Free energy of the spin-½ transverse-field Ising ferromagnet on the simple cubic lattice with two types of bond at T = 3

The infinite simple cubic lattice has sites A and B in each cell (x,y,z). With a bare letter meaning cell 0, the bonds of type 1 are the translates of A–B, A–B(1,0,0), A–B(0,1,0), A–B(1,0,−1) and A–B(0,1,−1); those of type 2 are the translates of A–B(1,1,−1). Each site has Pauli matrices X, Y, Z, and H is the sum of −XᵢXⱼ over bonds of type 1, −(1/2) XᵢXⱼ over bonds of type 2 and −Zᵢ over sites. Bound f = −T ln tr e^(−H/T) per site.

Bounds are rounded outwards (lower ones down, upper ones up). Gaps and their scale Δ come from the printed numbers, and Δ is rounded up.

Cover the lattice with copies of a tile of N sites. The product of their Gibbs states gives Nf ≤ −T ln tr e^(−H_tile/T) + ⟨cut bonds⟩ (Gibbs–Bogoliubov). For a lower bound, put bonds related by H's symmetries in one class, and divide each coupling in the tile by the share of its class that the tiles keep. H is then the mean of that tiling's symmetric images, and as f is concave in H, Nf is at least the scaled tile's free energy.

The tile 1 = A, 2 = B(1,0,0) has these levels.
even number of ↓: on ↑↑, ↓↓, [−2, −1; −1, 2] gives −√5, √5
odd number of ↓: on ↑↓, ↓↑, [0, −1; −1, 0] gives −1, 1
The trace is e^(0.74536) + e^(1/3) + e^(−1/3) + e^(−0.7454) ≈ 4.6939, and the cut bonds average zero, so f ≤ −2.3193. It lacks a class of bond, and so gives no lower bound.

The tile 1 = B(0,0,−1), 2 = A(0,−1,0), 3 = A(−1,0,0), 4 = B, repeated by (1,0,0), (0,2,0) and (0,1,1), has these levels.
even number of ↓: the characteristic polynomial has the factor E⁴ − 32E² + 128, and the levels are −5.226, −2.165, 0 (×4), 2.165, 5.226
odd number of ↓: −2 − 2√2, −2 (×2), 2 − 2√2, −2 + 2√2, 2 (×2), 2 + 2√2
With them unrounded, the trace is e^(1.74) + e^(1.61) + e^(0.72) + 2e^(2/3) + e^(0.28) + … ≈ 24.627, so f ≤ −2.4028.

These are the bounds from the tiles found to keep the most squared coupling, with times that leave out that search.
N | bonds kept | f ≥ | f ≤ | time
2 | 1 of 6 | – | −2.3193 | <0.01 s
4 | 4 of 12 | – | −2.4028 | <0.01 s
6 | 7 of 18 | – | −2.4312 | <0.01 s
8 | 12 of 24 | −3.2408 | −2.4611 | 0.04 s
10 | 15 of 30 | −3.2191 | −2.4655 | 0.5 s

Now order the sites by z, then y, then x, then letter. Give each a shield, a few earlier sites, and let h be its bonds to earlier sites plus its field. By strong subadditivity, f is at least the mean over sites of ⟨h⟩ − T[S(site and shield) − S(shield)]. Each term alone is at least −T ln λmax(R), where R is e^(−h/T) traced over the site.
A has the earlier neighbours B(1,1,−1), B(0,1,−1), B(1,0,−1), and R has eigenvalues 2.141 (×4), 2.372 (×2), 2.861 (×2). Its shield then grows by A(−1,0,0).
B has the earlier neighbours A, A(−1,0,0), A(0,−1,0), and R has eigenvalues 2.226 (×6), 3.218 (×2). Its shield then grows by B(1,−1,0).
So −(3/2) ln(2.861 × 3.218) gives f ≥ −3.33. The Markov entropy decomposition instead minimizes that mean over density matrices that agree wherever their images under H's symmetries overlap, with shields grown to k sites. Its gap to the best tiling's f ≤ −2.4655 is given relative to Δ = 0.965, the most that the best lower bound lets f lie below −T ln 2.
k | unknown averages | f ≥ | gap/Δ | time
3 | 75 | −3.2828 | 85% | 0.2 s
4 | 421 | −3.0441 | 60% | 1 s

These are some uncertified averages in the density matrices that attain those bounds, with a dash where none of them holds the sites.
average | k = 3 | k = 4
⟨XX⟩ on A, B | 0.698 | 0.734
⟨XX⟩ on A, B(1,0,0) | 0.698 | 0.713
⟨XX⟩ on A, B(1,1,−1) | 0.698 | 0.786
⟨Z⟩ on A | 0.176 | 0.195
⟨XX⟩ on A, A(−1,0,0) | 0.969 | 0.791
⟨XX⟩ on B(1,1,−1), A(−1,0,0) | – | 0.945
⟨XX⟩ on B(0,1,−1), B(1,0,−1) | 0.969 | 0.717
⟨XX⟩ on B(1,0,−1), A(−1,0,0) | – | 0.816
⟨XX⟩ on A, B(1,−1,0) | – | 0.845

With translations as the only lattice symmetry, k = 3 gives −3.2877. For comparison, the high-temperature series −T ln 2 − (29/16)T⁻¹ − (319/384)T⁻³ is no bound. It is set beside the bounds on f here.
T | k = 3 ≥ | tiles ≤ | series
12 | −8.670 | −8.415 | −8.469
6 | −4.835 | −4.353 | −4.465
3 | −3.283 | −2.465 | −2.714
3/2 | −2.880 | −1.774 | −2.494
3/4 | −2.842 | −1.642 | −4.906